Np³²⁺ with a weaker or stronger exclusion principle

The neptunium ion Np³²⁺ has 61 electrons and a fixed nucleus, with H = Σᵢ(−½∇ᵢ² − 93/rᵢ) + W (continuum, nonrelativistic, atomic units), where W sums 1/rᵢⱼ over 1830 pairs. Suppose that the electrons were fermions with g spin states: g = 2 is the real case, and g = 61 has the same lowest energy as bosons. Bound the lowest energy E(g) for g = 1, 2, 3, 6, 8 and 61.

Bounds on energies and on their ratios are rounded outwards (lower ones down, upper ones up). Gaps and percentages come from the printed numbers.

Without W, shell n holds gn² particles at −4324.5/n²:

g | shell populations | Σ 1/(2n²) | E(g) ≥
1 | 1, 4, 9, 16, 25, 6 | 31/12 | −22344
2 | 2, 8, 18, 32, 1 | 201/50 | −34769
3 | 3, 12, 27, 19 | 163/32 | −44056
6 | 6, 24, 31 | 139/18 | −66790
8 | 8, 32, 21 | 55/6 | −79283
61 | 61 | 61/2 | −263795

Smearing the 61 electrons to Gaussians of width s lowers their repulsion, and their difference from a screening charge (charges q shaped like exp(−r²/a²)) has a positive Coulomb energy. Dropping that square gives Onsager's inequality W ≥ Σᵢu(rᵢ) − D, with u(r) = maxₛ[Σq erf(r/√(a² + s²))/r − 1/(√(2π)s)] and D = ΣΣqq′/√(π(a² + a′²)). That leaves independent electrons, whose lowest levels we add up. This holds for every g, with g(2l + 1) places in each level of −½∇² − 93/r + u.

For g = 1, (q, a) = (2.4, 0.029), (8.6, 0.09), (20.2, 0.24), (29.3, 0.53) gives D ≤ 4795.17 and, per electron, the lower bounds 1s −4012.50, 2s −814.72, 2p³ −804.82, 3s −269.81, 3p³ −263.82, 3d⁵ −252.00, 4s −108.55, 4p³ −105.08, 4d⁵ −98.30, 4f⁷ −88.64, 5s −51.49, 5p³ −49.57, 5d⁵ −45.86, 5f⁷ −40.61, 5g⁹ −34.01, 6s −29.32, 6p³ −28.30, 6d² −26.35, so E(1) ≥ −12285.50 − 4795.17 ≥ −17081. Hartree–Fock for 1s 2s 2p³ 3s 3p³ 3d⁵ 4s 4p³ 4d⁵ 4f⁷ 5s 5p³ 5d⁵ 5f⁷ 5g⁹ 6s 6p³ 6d² gives E(1) ≤ −16899.

For g = 2, (q, a) = (1.8, 0.016), (5.7, 0.045), (15.4, 0.11), (37.7, 0.29) gives D ≤ 7743.42 (the unrounded sum of self-energies near 80.8, 288, 860, 1955 and cross terms near 242, 281, 264, 833, 826, 2112) and, per electron, the lower bounds 1s² −3840.72, 2s² −701.93, 2p⁶ −682.42, 3s² −205.13, 3p⁶ −195.21, 3d¹⁰ −176.23, 4s² −77.54, 4p⁶ −72.83, 4d¹⁰ −63.92, 4f¹⁴ −51.57, 5s −39.68, so E(2) ≥ −18516.56 − 7743.42 ≥ −26260. Hartree–Fock for [Kr] 4d¹⁰ 4f¹⁴ 5s gives E(2) ≤ −25872.

For g = 3, (q, a) = (2.4, 0.014), (8.5, 0.043), (25.3, 0.12), (24.7, 0.32) gives D ≤ 9708.61 and, per electron, the lower bounds 1s³ −3713.20, 2s³ −633.56, 2p⁹ −605.57, 3s³ −178.44, 3p⁹ −165.98, 3d¹⁵ −142.64, 4s³ −70.45, 4p⁹ −65.37, 4d⁷ −56.27, so E(3) ≥ −23852.72 − 9708.61 ≥ −33562. Hartree–Fock for 1s³ 2s³ 2p⁹ 3s³ 3p⁹ 3d¹⁵ 4s³ 4p⁹ 4d⁷ gives E(3) ≤ −33007.

For g = 6, (q, a) = (2.7, 0.0099), (4.4, 0.023), (18.9, 0.054), (34.5, 0.17) gives D ≤ 14985.29 and, per electron, the lower bounds 1s⁶ −3429.30, 2s⁶ −507.46, 2p¹⁸ −461.64, 3s⁶ −134.49, 3p¹⁸ −119.32, 3d⁷ −93.69, so E(6) ≥ −35540.61 − 14985.29 ≥ −50526. Hartree–Fock for 1s⁶ 2s⁶ 2p¹⁸ 3s⁶ 3p¹⁸ 3d⁷ gives E(6) ≤ −49530.

For g = 8, (q, a) = (3.9, 0.01), (5, 0.023), (26.5, 0.057), (25.2, 0.18) gives D ≤ 18077.46 and, per electron, the lower bounds 1s⁸ −3277.05, 2s⁸ −451.67, 2p²⁴ −396.87, 3s⁸ −124.28, 3p¹³ −108.50, so E(8) ≥ −41759.38 − 18077.46 ≥ −59837. Hartree–Fock for 1s⁸ 2s⁸ 2p²⁴ 3s⁸ 3p¹³ gives E(8) ≤ −58579.

For g = 61, (q, a) = (1.9, 0.0048), (15.9, 0.01), (31.5, 0.019), (11.7, 0.035) gives D ≤ 82540.29 (the unrounded sum of self-energies near 300, 10086, 20834, 1560 and cross terms near 3073, 3446, 710, 26322, 5767, 10442) and, per electron, the lower bounds 1s⁶¹ −1530.57, so E(61) ≥ −93364.77 − 82540.29 ≥ −175906. Hartree–Fock for 1s⁶¹ gives E(61) ≤ −169718. By hand, 61 copies of exp(−ζr) with ζ = 93 − 5 × 60/16 = 74.25 give −61ζ²/2 ≤ −168148.

Each gap, split by evaluating the steps in the determinant, against its exchange and self-interaction energy X (uncertified):

g | gap | gap/upper bound's size | smearing loss | dropped square | the rest | X | gap/X
1 | 182 | 1.1% | 67 | 113 | 2 | 317 | 0.57
2 | 388 | 1.5% | 169 | 216 | 3 | 405 | 0.96
3 | 555 | 1.7% | 248 | 304 | 3 | 454 | 1.2
6 | 996 | 2.0% | 442 | 547 | 7 | 572 | 1.7
8 | 1258 | 2.1% | 552 | 698 | 8 | 631 | 2.0
61 | 6188 | 3.6% | 2415 | 3727 | 46 | 1361 | 4.5

Thomas–Fermi theory would make E proportional to g^(2/3), which ratios of the bounds can test.

g | (g/2)^(2/3) | E(g)/E(2), certified | that scaling is
1 | 0.630 | 0.643 to 0.661 | too small
3 | 1.310 | 1.256 to 1.298 | too large
6 | 2.080 | 1.886 to 1.953 | too large
8 | 2.520 | 2.230 to 2.313 | too large
61 | 9.762 | 6.462 to 6.800 | too large

So the exclusion principle costs Np³²⁺ between 143458 and 150034 hartree.